Effective mass along ∇x from the ground state's density, in a face-centred cubic lattice with space group Fm3̄m

In the infinite continuum, H = −∇² + (∇²√ρ)/√ρ has ground state √ρ, where

ρ = 1 − 0.9 C₁ + 0.5 C₂
C₁ = cos x cos y cos z
C₂ = cos 3x cos y cos z + cyclic

For small k along ∇x the lowest band is φ|k|². Bound φ = m/m*, which is also a mean-field condensate's superfluid fraction at this density. “+ cyclic” adds the two images, under x → y → z → x, of all the terms before it in its sum.

Bounds are rounded outwards (lower ones down, upper ones up). Percentages come from the printed numbers.

For periodic u, the state √ρ exp(iκ(x + u)) has energy κ²J, where J = ⟨ρ|∇(x + u)|²⟩ is a mean over the cell. The best u is exact to order κ², so φ = min J. Subdividing the cell proves 0.14 ≤ ρ ≤ 1.86, so φ ≥ 0.14. By Cauchy–Schwarz, any conserved current also gives a lower bound. A uniform one gives φ ≥ 1/⟨1/ρ⟩ ≥ 0.73, and straight streamlines (Leggett) the mean of each line's harmonic mean, φ ≥ 0.77. At fixed x, ρ averages to 1, so no u(x) improves on φ ≤ 1.

Any u has a residual r = ∇·ρ∇(x + u), and correcting it would lower J by exactly ⟨r (−∇·ρ∇)⁻¹ r⟩. Replacing ρ there by its extremes puts the minimum between J − R/0.14 and J − R/1.86, where R = ⟨r (−∇²)⁻¹ r⟩. These 19 waves are needed, with −∇²f = tf:

wave | t | mean square
f₁ = sin x cos y cos z | 3 | 1/8
f₂ = sin 3x cos y cos z | 11 | 1/8
f₃ = sin x cos 3y cos z + sin x cos y cos 3z | 11 | 1/4
f₄ = sin 2x | 4 | 1/2
f₅ = sin 2x cos 2y + sin 2x cos 2z | 8 | 1/2
f₆ = sin 2x cos 2y cos 2z | 12 | 1/8
f₇ = sin 4x | 16 | 1/2
f₈ = sin 4x cos 2y + sin 4x cos 2z | 20 | 1/2
f₉ = sin 2x cos 4y + sin 2x cos 4z | 20 | 1/2
f₁₀ = sin 4x cos 2y cos 2z | 24 | 1/8
f₁₁ = sin 2x cos 4y cos 2z + sin 2x cos 2y cos 4z | 24 | 1/4
f₁₂ = sin 4x cos 4y + sin 4x cos 4z | 32 | 1/2
f₁₃ = sin 6x | 36 | 1/2
f₁₄ = sin 4x cos 4y cos 2z + sin 4x cos 2y cos 4z | 36 | 1/4
f₁₅ = sin 2x cos 4y cos 4z | 36 | 1/8
f₁₆ = sin 6x cos 2y + sin 6x cos 2z | 40 | 1/2
f₁₇ = sin 2x cos 6y + sin 2x cos 6z | 40 | 1/2
f₁₈ = sin 6x cos 2y cos 2z | 44 | 1/8
f₁₉ = sin 2x cos 6y cos 2z + sin 2x cos 2y cos 6z | 44 | 1/4

∇x·∇C₁ = −f₁ and ∇x·∇C₂ = −3 f₂ − f₃. So u = 0 has r = 0.9 f₁ − 1.5 f₂ − 0.5 f₃ and R = 0.9²×(1/8)/3 + 1.5²×(1/8)/11 + 0.5²×(1/4)/11 ≈ 0.06500, giving 0.535 ≤ φ ≤ 0.966, which gains nothing from below. Next vary u in f₁, f₂ and f₃.

−∇·(C₁∇f₁) = (1/4) f₄ + (1/2) f₅ + (3/4) f₆
−∇·(C₂∇f₁) = (1/4) f₄ + (1/4) f₆ + (1/2) f₇ + (3/4) f₈ + (3/4) f₉ + f₁₀ + f₁₁
−∇·(C₁∇f₂) = (3/4) f₄ + f₅ + (5/4) f₆ + (3/2) f₇ + (7/4) f₈ + 2 f₁₀
−∇·(C₂∇f₂) = (1/2) f₅ + (3/2) f₆ + (5/4) f₈ + (5/4) f₉ + 3 f₁₀ + (3/2) f₁₁ + 2 f₁₂ + (9/4) f₁₃ + (9/4) f₁₄ + (5/2) f₁₆ + (11/4) f₁₈
−∇·(C₁∇f₃) = f₅ + (5/2) f₆ + (7/4) f₉ + 2 f₁₁
−∇·(C₂∇f₃) = (1/2) f₄ + (5/4) f₈ − (5/4) f₉ + 3 f₁₀ + (3/2) f₁₁ + 2 f₁₂ + (9/4) f₁₄ + (9/2) f₁₅ + (5/2) f₁₇ + (11/4) f₁₉

With coefficients c₁, c₂ and c₃, J = 1 − 0.225 c₁ + 0.375 c₂ + 0.25 c₃ + 0.375 c₁² + 1.375 c₂² + 2.75 c₃². Near its minimum, u = 0.3 f₁ − 0.14 f₂ − 0.05 f₃ has J ≈ 0.9351 and
r = 0.04 f₂ + 0.05 f₃ − 0.052 f₄ − 0.001 f₅ − 0.264 f₇ − 0.21425 f₈ − 0.135 f₉ − 0.117 f₁₀ − 0.0975 f₁₁ + 0.19 f₁₂ + 0.1575 f₁₃ + 0.21375 f₁₄ + 0.1125 f₁₅ + 0.175 f₁₆ + 0.0625 f₁₇ + 0.1925 f₁₈ + 0.06875 f₁₉.
Then R ≈ 0.00620 (its largest parts being 35% from f₇, 19% from f₈ and 9.1% from f₁₂), so 0.890 ≤ φ ≤ 0.932. The best u has the symmetry of ∇x·∇ρ, and all such waves up to a cutoff give:

symmetrized waves in u | J ≤ | φ ≥ | φ ≤ | width/(1 − φ) | time
5 with t ≤ 11 | 0.935 | 0.894 | 0.932 | 52% | 1 ms
11 with t ≤ 20 | 0.931 | 0.912 | 0.930 | 25% | 10 ms
25 with t ≤ 40 | 0.9282 | 0.9229 | 0.9279 | 6.9% | 2 ms
58 with t ≤ 75 | 0.92736 | 0.92633 | 0.92729 | 1.3% | 2 ms
131 with t ≤ 136 | 0.92717 | 0.92705 | 0.92716 | 0.15% | 12 ms
292 with t ≤ 243 | 0.9271443 | 0.9271364 | 0.9271437 | 0.010% | 18 ms
647 with t ≤ 419 | 0.92714242 | 0.92714210 | 0.92714240 | 0.00041% | 74 ms

So 1.07858296 ≤ m*/m ≤ 1.07858332. Second order in ρ − 1 gives 1 − 0.06500, which is provably too high, by about 11% of 1 − φ.

Changing the modulation gives:

ρ | second order | certified φ
1 − 0.45 C₁ + 0.25 C₂ | 0.9838 | [0.9833, 0.9834]
1 − 0.9 C₁ | 0.9663 | [0.9634, 0.9635]